The first electron miniband of a GaAs/AlGaAs superlattice with four layers in 16 nm

At zero in-plane momentum, an electron's envelope u(z) has H = −(d/dz) p (d/dz) + V, with p = (38.1/m) meV nm² for a relative mass m. These model layers repeat without end:

layer | material | d (nm) | V (meV) | m
1 | Al0.2Ga0.8As | 3.5 | 165 | 0.084
2 | GaAs | 5 | 0 | 0.067
3 | Al0.3Ga0.7As | 2.5 | 250 | 0.092
4 | GaAs | 5 | 0 | 0.067

Enclose miniband 1 for all Bloch vectors, in meV.

All bounds are rounded outwards (lower ones down, upper ones up). Widths, gaps and percentages come from the printed bounds.

A free (Neumann) cut lets u jump, so it can only lower the levels. A hard (Dirichlet) one forces u = 0, and can only raise them. Neither leaves any dependence on the Bloch vector. Cutting all four interfaces leaves boxes with levels V + p(jπ/d)², from j = 0 if free and j = 1 if hard. Here p ≈ 453.57, 568.7, 414.13, 568.7 and pπ²/d² ≈ 365.4, 224.5, 654.0, 224.5. Rounded outwards, the free levels start 0, 0 and the hard ones 225, 225.

Cutting through the middles of layers 1 and 3 leaves two wells.

between layers | lowest free levels ≥ | lowest hard levels ≤
1 and 3 | 55.2, 209.4 | 89.4, 361.4
3 and 1 | 55.2, 209.4 | 89.4, 361.4

Sorted, these put miniband 1 in [55.2, 89.4] and miniband 2 above 55.2, which doesn't separate them.

Each level is certified by a count. A layer's solution with end values u and w gives ⟨H − E⟩ = a(u² + w²) − 2buw, where q = √(|E − V|/p), a = pq cot qd and b = pq/sin qd (hyperbolic if E < V). Adding these forms gives an exact Schur complement, a cyclic matrix in which neighbouring interfaces couple by −b (the last by +b if u is antiperiodic). So the levels below E number Σ ⌊qd/π⌋, over layers with E > V, plus that matrix's negative pivots (Wittrick–Williams).

By Floquet theory the bottom of miniband 1 is the first periodic level. At E = 55.2, with p and q unrounded in the later columns:

layer | E − V | q | qd | a | b
1 | −109.8 | 0.4920 | 1.722 | 237.89 | 82.39
2 | 55.2 | 0.3116 | 1.558 | 2.30 | 177.19
3 | −194.8 | 0.6858 | 1.715 | 303.06 | 105.70
4 | 55.2 | 0.3116 | 1.558 | 2.30 | 177.19

From the interface before layer 1, the diagonal is 240.19, 240.19, 305.36, 305.36 and the corner entry −177.19. These rounded entries have pivots 240, 212, 157, 1.4, of the same signs as the exact ones, so the count is 0 + 0 = 0 and the bottom is above 55.2.

The top of miniband 1 is the first antiperiodic level. At E = 68.4:

layer | E − V | q | qd | a | b
1 | −96.6 | 0.4615 | 1.615 | 226.555 | 86.672
2 | 68.4 | 0.3468 | 1.734 | −32.495 | 199.880
3 | −181.6 | 0.6622 | 1.656 | 295.003 | 108.723
4 | 68.4 | 0.3468 | 1.734 | −32.495 | 199.880

From the interface before layer 1, the diagonal is 194.060, 194.060, 262.508, 262.508 and the corner entry 199.880. These rounded entries have pivots 194, 155, 5.3, −1.7, of the same signs as the exact ones, so the count is 0 + 1 = 1 and the top is below 68.4.

Bisecting on the same count gives the levels for each choice of cut:

cut at | bottom ≥ | top ≤ | excess over the last row's width | time
every interface | 0 | 225 | 1616% | –
every barrier | 55.2 | 89.4 | 161% | 0.2 s
middle of layer 1 only | 55.2 | 69.9 | 12% | 0.1 s on average
middle of layer 2 only | 54.5 | 69.1 | 11% | –
middle of layer 3 only | 55.26 | 68.37 | none to these digits | –
middle of layer 4 only | 54.5 | 69.1 | 11% | –
no cut | 55.26 | 68.37 | – | 35 ms

With no cut, the bottom is also at most 55.27 and the top at least 68.36, so the width lies in [13.09, 13.11]. Miniband 2 starts in [69.80, 69.81], so the gap above lies in [1.43, 1.45].